Is there a gap in a qubit chain with the move 011 ↔ 101?

Each site of an infinite chain has the states |0⟩, |1⟩, and H = Σhᵢ, where hᵢ acts on 3 consecutive sites as P₁ + P₂, with orthogonal projectors on
P₁: 3|011⟩ − 2|101⟩
P₂: the span of |010⟩, |100⟩
Bound Δ, the infimum of the positive spectrum over all finite defects and domain walls between zero-energy states.

All bounds are rounded outwards (lower ones down, upper ones up). The percentage width comes from the printed bounds, as does the percentage after “at least”, which is rounded down.

The moves conserve the count N(1). Up to period 3, the repeating patterns on which no term acts are 0 and 1.

Upper bounds. H maps a finite defect in such patterns only to other shapes and positions of it, and any positive level among these is at least Δ (z is the Bloch phase per step, tried at ±1). A search of hundreds of defects for low levels gave these examples:
- …000 11 000… and …000 101 000… form a closed class, which stays in place. On it 13H = [[22,−6], [−6,43]]. Here the lowest level is (65 − 3√65)/26 ≤ 1.570.
- …111 000… cannot move. On it H = 1.
- …111 0 111… only hops, in steps of 1. On it 13H = 13 − 6z − 6z⁻¹. At z = 1 this is 1/13.

On 4 sites, h₁+h₂ splits the strings on which it acts into connected classes:
0010 (and 3 more with this spectrum): 1
0011 0101 (and 1 more with this spectrum): [[9,−6], [−6,17]]/13, characteristic polynomial 13x² − 26x + 9, eigenvalues (13 − 2√13)/13, (13 + 2√13)/13
0100: 2
0111 1011 1101: [[9,−6,0], [−6,13,−6], [0,−6,4]]/13, eigenvalues 0, 7/13, 19/13

On 5 sites, h₁+h₂+h₃ has these classes:
00010 (and 5 more with this spectrum): 1
00011 00101: [[9,−6], [−6,17]]/13, characteristic polynomial 13x² − 26x + 9, eigenvalues (13 − 2√13)/13, (13 + 2√13)/13
00100 (and 3 more with this spectrum): 2
00110 01010: [[9,−6], [−6,30]]/13, characteristic polynomial 13x² − 39x + 18, eigenvalues (39 − 3√65)/26, (39 + 3√65)/26
00111 01011 01101 10011 10101: [[9,−6,0,0,0], [−6,26,−6,0,0], [0,−6,13,0,−6], [0,0,0,22,−6], [0,0,−6,−6,21]]/13, eigenvalues 0.455, 0.695, 1.35, 2.13, …
01100 10100: [[22,−6], [−6,30]]/13, characteristic polynomial 13x² − 52x + 48, eigenvalues (26 − 2√13)/13, (26 + 2√13)/13
01110 10110 11010: [[9,−6,0], [−6,13,−6], [0,−6,17]]/13, characteristic polynomial (x − 1)(169x² − 338x + 81), eigenvalues (13 − 2√22)/13, 1, (13 + 2√22)/13
01111 10111 11011 11101: [[9,−6,0,0], [−6,13,−6,0], [0,−6,13,−6], [0,0,−6,4]]/13, characteristic polynomial x(x − 1)(169x² − 338x + 97), eigenvalues 0, (13 − 6√2)/13, 1, (13 + 6√2)/13

A short certificate, checked exactly, is M = 0.387{h₁,h₂} + 0.613{h₂,h₃} + {h₁,h₃} + ΣᵢΣ_P aᵢ(P) Pᵢ ≥ 0, where h = ΣP:
projector | a₁, a₂, a₃ | 1 − Σa
P₁ | 0.218, 0.457, 0.259 | 0.066
P₂ | 0.113, 0.447, 0.374 | 0.066
The anticommutators have total weight 1 at each distance up to 2, as in H², and farther terms commute and have products ≥ 0. So the translates of M add up to at most H² − 0.066H, and Δ ≥ 0.066.

Lower bounds. Let εₘ be the least nonzero level of m consecutive terms with open ends. Terms more than 2 apart commute, so their products are ≥ 0, and ‖h‖ ≤ 1. Squaring the block and adding its translates, as Knabe did, then gives Δ ≥ (mεₘ − 2²)/(m − 2), which no length below makes positive. More flexibly, a semidefinite program makes Σᵢⱼhᵢhⱼ/(m − |i − j|) − γΣhᵢ/m + Y⊗1 − 1⊗Y ≥ 0 on the block, where Y acts on the excited states of m − 1 terms, within each class of strings that they connect. Over all translates Y cancels and only distant products are missing, so H² ≥ γH and Δ ≥ γ.
m | largest matrix | εₘ ≥ | in the class of | unknowns in Y | γ | seconds
3 | 5 | 0.2783 | 01110 | 14 | 0.0769230 | 0.06
4 | 9 | 0.2065 | 011110 | – | not run | 0.02
5 | 14 | 0.1683 | 0111110 | – | not run | 0.04
6 | 28 | 0.1454 | 01111110 | – | not run | 0.06
7 | 48 | 0.1304 | 011111110 | – | not run | 0.1
8 | 90 | 0.1199 | 0111111110 | – | not run | 0.2
9 | 165 | 0.1123 | 01111111110 | – | not run | 0.4

What mattered at m = 3. Each version of that inequality is limited by a worst block state (uncertified), whose products at distance 0, 1, … add up to about the best γ, in units of its energy. With Y = 0 it has 21, 50, 29% of its energy on successive terms, whereas Y forces equal shares.
version | % of its energy in the leading parts of h | products by distance | γ
Y = 0 | P₁: 70, P₂: 30 | 1.000, −1.082, ≈0 | none
full | P₁: 100 | 1.0000, −0.9231, ≈0 | 0.0769230

So 0.0769230 ≤ Δ ≤ 1/13, a width of under 0.001% of the upper bound. The level ε₉ exceeds Δ by at least 45%.